Relaxation rate of a birth–death process with stimulated and spontaneous emission

A count n = 0, 1, 2, … rises by one at rate b(n) = 6(n + 1) (stimulated and spontaneous emission) and falls by one at rate d(n) = 0.5n(n − 1) + 12n/(n + 4) (pairwise competition + Michaelis–Menten removal). Bound the generator's gap Δ, with no cut-off on n.

Bounds are rounded outwards (lower ones down, upper ones up), and the constant B in Hardy's inequality is rounded up. Percentages come from the printed bounds.

For any observable f, the differences f(n+1) − f(n) decay under a tridiagonal matrix whose row n is −d(n), a(n) = b(n) + d(n+1), −b(n+1). Constants drop out, so its lowest level is Δ. A positive trial vector with successive ratios v(n) gives Chen's Barta-type bound Δ ≥ inf κ(n), κ = a(n) − d(n)/v(n−1) − b(n+1)v(n).
With v = 1, κ = (n³ + 3n² − 34n − 72)/[(n + 4)(n + 5)], and runs −3.6, −3.4, −20/7, −15/7, −4/3, −7/15, …. Its least value is at n = 0, and gives no bound.

From π(n+1)/π(n) = b(n)/d(n+1), the equilibrium π runs 0.00051, 0.0013, 0.0031, 0.0068, 0.014, 0.024, 0.039, 0.058, 0.077, 0.094, 0.105, 0.109, 0.105, 0.094, 0.078, 0.062, 0.046, 0.032, 0.021, 0.013, 0.0080, 0.0046, …, with median 11. Hardy's inequality gives Δ ≥ 1/(4B), where B is the largest product of a tail's probability and the resistance Σ1/(πb) between it and the median. From the unrounded π, the largest on each side are 0.000510 × 422 for n ≤ 0 and 0.270 × 0.377 for n ≥ 14. So Δ ≥ 1/(4 × 0.216) ≥ 1.15.

To force κ ≥ x, take p(n) = b(n+1)v(n) from the pivots p(n) = a(n) − x − b(n)d(n)/p(n−1):
n | b | d | a | p at x = 3.24, rounded down | at 3.25, up
0 | 6 | 0 | 8.4 | 5.16 | 5.15
1 | 12 | 2.4 | 17 | 8.178 | 8.158
2 | 18 | 5 | 183/7 | 11.89 | 11.87
3 | 24 | 57/7 | 36 | 16.32 | 16.29
4 | 30 | 12 | 140/3 | 21.36 | 21.32
5 | 36 | 50/3 | 58.2 | 26.87 | 26.81
6 | 42 | 22.2 | 777/11 | 32.69 | 32.61
7 | 48 | 315/11 | 84 | 38.71 | 38.6
8 | 54 | 36 | 1278/13 | 44.84 | 44.7
9 | 60 | 576/13 | 795/7 | 51.04 | 50.85
10 | 66 | 375/7 | 129.8 | 57.28 | 57.02
11 | 72 | 63.8 | 147 | 63.56 | 63.19
12 | 78 | 75 | 2808/17 | 69.89 | 69.35
13 | 84 | 1482/17 | 553/3 | 76.31 | 75.5
14 | 90 | 301/3 | 3885/19 | 82.9 | 81.63
15 | 96 | 2175/19 | 225.6 | 89.79 | 87.73
16 | 102 | 129.6 | 1734/7 | 97.25 | 93.79
17 | 108 | 1020/7 | 2979/11 | 105.7 | 99.78
18 | 114 | 1791/11 | 6783/23 | 116 | 105.7
19 | 120 | 4161/23 | 320 | 129.6 | 111.4
20 | 126 | 200 | 346.08 | – | 116.7
21 | 132 | 220.08 | 4851/13 | – | 121
22 | 138 | 3135/13 | 3611/9 | – | 123
23 | 144 | 2369/9 | 3012/7 | – | 118.9
24 | 150 | 2004/7 | 13350/29 | – | 95.93
25 | 156 | 9000/29 | 491.4 | – | −16.52
As p(19) ≥ b(20), continue with v = 1. Then κ(20 + j) − 3.24 ≥ (25j³ + 1494j² + 28181j + 162600)/[25(j + 24)(j + 25)] ≥ 0, so Δ ≥ 3.24. The pivot −16.52 shows that a finite block has a level at or below 3.25, so Δ ≤ 3.25.

The same two tests, with x optimized:
pivots kept | tail v | Δ ≥ | Δ ≤ | width over the best upper bound | seconds
4 | 1 | none | 4.28 | – | 0.09
8 | 1 | 0.379 | 3.60 | 99% | 0.1
12 | 1 | 2.64 | 3.40 | 23% | 0.1
16 | 1 | 3.203 | 3.294 | 2.8% | 0.09
20 | 1 | 3.2442 | 3.2550 | 0.33% | 0.08
24 | 1 | 3.24699 | 3.24773 | 0.023% | 0.09
28 | 1 | 3.24712 | 3.24715 | <0.001% | 0.08

So 3.24712 ≤ Δ ≤ 3.24715, a width of under 0.001% of the upper bound. Hardy reaches 35% of that bound. The test function n has ⟨b⟩/Var n ≈ 74.0/13.6, about 1.68 times that bound (uncertified).